Delsarte–Yudin bounds for 68 axes on ℝP² with the logarithmic repulsion −ln r

N = 68 undirected axes in ℝ³ act as classical particles. Two at an angle θ have the distance r = sin θ. The energy E sums −ln r over all 2278 pairs, and E₀ is its minimum.

Bounds are rounded outwards (lower ones down, upper ones up). Gaps come from the printed bounds, and shares of the gap are rounded so that they add up.

With t = cos²θ, a pair has f(t) = −½ ln(1 − t). The zonal polynomials of ℝP² are P₁ = (3t − 1)/2, P₂ = (35t² − 30t + 3)/8, P₃ = (231t³ − 315t² + 105t − 5)/16, P₄ = (6435t⁴ − 12012t³ + 6930t² − 1260t + 35)/128, P₅ = (46189t⁵ − 109395t⁴ + 90090t³ − 30030t² + 3465t − 63)/256, … By the addition theorem, each structure factor S_k = 1 + (1/34) Σ_pairs P_k(t) is a sum of squares. For h = Σ c_k P_k,
E = 2312 c₀ − 34 h(1) + Σ_pairs (f − h) + 34 Σ_(k≥1) c_k S_k,
so E₀ ≥ 2312 c₀ − 34 h(1) if h ≤ f and c₁, c₂, … ≥ 0.

Where should h touch f? The uniform moments are ⟨t^j⟩ = 1/3, 1/5, 1/7, 1/9, 1/11, 1/13, 1/15, 1/17, 1/19, … If S₁ to S_m vanished, a particle's 67 partners would have Σ t^j = 68⟨t^j⟩ − 1 = 65/3, 63/5, 61/7, 59/9, 57/11, 55/13, 53/15, 3, 49/19, … up to j = m. Rule m, the Gauss or Radau quadrature for these sums, puts w partners at each root t of a polynomial. As f's derivatives are nonnegative, its Hermite interpolant there is an h ≤ f. Each has c_k ≥ 0, and proves E₀ ≥ 34 Σ w f. The last column is the rule's own 1 + Σ w P_(m+1)(t), which no real configuration can make negative. The table skips some m, and its entries are calculated from the unrounded t and w.
m | polynomial | t (w) | f(t) | lower bound | S_(m+1)
1 | 201t − 65 | 0.323 (67) | 0.1953 | 444 | −24
2 | t(325t − 189) | 0 (29.74), 0.582 (37.26) | 0, 0.4356 | 551.7 | −20
3 | 1085t² − 900t + 87 | 0.112 (43.6), 0.718 (23.4) | 0.05923, 0.6325 | 591.0 | −17
4 | t(1827t² − 1960t + 405) | 0 (18.98), 0.279 (31.96), 0.793 (16.05) | 0, 0.1638, 0.7885 | 608.3 | −15
7 | 32175t⁴ − 57057t³ + 31185t² − 5355t + 140 | 0.032 (23.92), 0.260 (20.73), 0.600 (14.85), 0.882 (7.5) | 0.01608, 0.1506, 0.4576, 1.069 | 622.88 | −8.3
8 | t(48620t⁴ − 96525t³ + 63063t² − 15015t + 945) | 0 (10.76), 0.097 (20.38), 0.347 (17.12), 0.650 (12.21), 0.892 (6.53) | 0, 0.05082, 0.2131, 0.5250, 1.111 | 623.745 | −5.6
9 | 1062347t⁵ − 2297295t⁴ + 1711710t³ − 510510t² + 51975t − 819 | 0.019 (18.68), 0.163 (17.21), 0.407 (14.42), 0.677 (10.6), 0.896 (6.09) | 0.009656, 0.08908, 0.2614, 0.5657, 1.130 | 624.025 | −1.1
10 | degree 6 | 0 (6.19), 0.039 (14.94), 0.183 (15.71), 0.418 (13.77), 0.681 (10.36), 0.896 (6.04) | 0, 0.01988, 0.1008, 0.2704, 0.5710, 1.132 | 624.045 | 9.6
At m = 11, the rule has a root outside (0, 1). Rule 10 has S₁₂ = 3.2, S₁₃ = −7.1, S₁₄ = 4.4, S₁₅ = −2.6, S₁₆ = 2.6.

For an explicit h of degree 4, round the nodes to 0, 0.3, 0.3, 0.8, 0.8 (doubled where h is tangent). Calculated unrounded and shown to 4 decimals, f's divided differences are
order 0: 0, 0.1783, 0.1783, 0.8047, 0.8047
order 1: 0.5945, 0.7143, 1.2528, 2.5
order 2: 0.3994, 1.077, 2.4945
order 3: 0.8469, 2.835
order 4: 2.4852
h = 0.5945t + 0.3994t(t − 0.3) + 0.8469t(t − 0.3)² + 2.4852t(t − 0.3)²(t − 0.8)
= 0.3719t + 1.3078t² − 2.6323t³ + 2.4852t⁴
= 0.2856 + 0.7459 P₁ + 0.3126 P₂ + 0.139 P₃ + 0.0494 P₄.
Here f − h = t(t − 0.3)²(t − 0.8)² f⁽⁵⁾(ξ)/120 ≥ 0, h(1) = 1.533 and E₀ ≥ 608.

Rule 10 violates S₁₃ ≥ 0. Linear programs go further, with h ≤ f proved in interval arithmetic.
degree | k > 10 held at S_k ≈ 0 | nearest shells t (w) with w ≥ 0.01, uncertified | lower bound | next S_k ≤ −0.002 (k ≤ 30) | seconds
13 | 13 | 0.425 (13), 0.682 (10.26), 0.896 (6.03) | 624.049 | S₁₄ = −4.8 | 0.06
14 | 12, 13, 14 | 0.464 (8.27), 0.687 (9.81), 0.896 (5.99) | 624.066 | S₁₅ = −4.7 | 0.06
15 | 12, 13, 14, 15 | 0.54 (4.21), 0.694 (8.93), 0.897 (5.93) | 624.082 | S₁₆ = −4.0 | 0.05
16 | 12, 13, 14, 15, 16 | 0.599 (4.42), 0.704 (7.37), 0.897 (5.89) | 624.095 | S₁₇ = −2.9 | 0.05
30 | 12, 13, 14, 15, 16, 17, 18, 21, 24, 25, 26, 27, 28 | 0.633 (5.7), 0.717 (5.45), 0.897 (5.85) | 624.102 | – | 0.1

The best of 1000 numerical descents has, numerically, the point group C2h, 37 kinds of site and the Delaunay coordinations 5 (×7), 6 (×60), 7 (×1), with t from 6×10⁻⁶ to 0.920. Its verified energy gives 624.102 ≤ E₀ ≤ 624.250. Random positions average 699.01, so the correlation energy (the amount that the upper bound saves) is 74.76. Relative to the correlation energy, the gap is 241% at degree 1, 97% at 2, 44% at 3, 21% at 4, 1.8% at 7, 0.68% at 8, 0.30% at 9, 0.27% at 10, 0.27% at 13, 0.25% at 14, 0.22% at 15, 0.21% at 16 and 0.20% at 30.

Of the remaining gap of 0.148, Σ (f − h) supplies 44.3% (all shares are uncertified, and from unrounded values). Here the trial's pairs are assigned to the relaxed optimum's nearest shell in t, for the first 7 of 12:
r | partners, relaxed | partners, trial | share of gap
0.320 | 5.85 | 5.91 | 41.9%
0.532 | 5.45 | 5.47 | 2.3%
0.606 | 5.70 | 5.65 | 0.1%
0.717 | 0.27 | 2.06 | under 0.1%
0.758 | 10.0 | 7.88 | under 0.1%
0.828 | 5.09 | 5.26 | under 0.1%
0.892 | 2.86 | 4.44 | under 0.1%
The S_k supply 55.7%, with 19.7% from those that the next table leaves out. Forbidding P_k at degree 30 adds the last column to the relative gap. A 0 means zero within the solvers' tolerance.
k | c_k | relaxed S_k | trial S_k | share of gap | loss
1 | 0.796 | 0 | 4.5×10⁻⁶ | 0.1% | 705%
2 | 0.386 | 0 | 2.7×10⁻⁵ | 0.3% | 198%
7 | 0.0203 | 0 | 0.020 | 9.2% | 3.4%
8 | 0.00799 | 0 | 0.037 | 6.8% | 1.4%
9 | 0.00202 | 0 | 0.12 | 5.6% | 0.40%
10 | 0 | 1.2 | 2.1 | 0% | 0
11 | 0 | 8.0 | 6.0 | 0% | 0
12 | 0.000625 | 0 | 0.56 | 8.1% | 0.050%
13 | 0.00108 | 0 | 0.24 | 5.9% | 0.047%

No slack term can exceed the gap, so a ground state has every r ≥ 0.15 (by interval bounds on the last f − h; the trial's least is 0.284) and S₁ ≤ 0.148/(34c₁) ≤ 0.0055.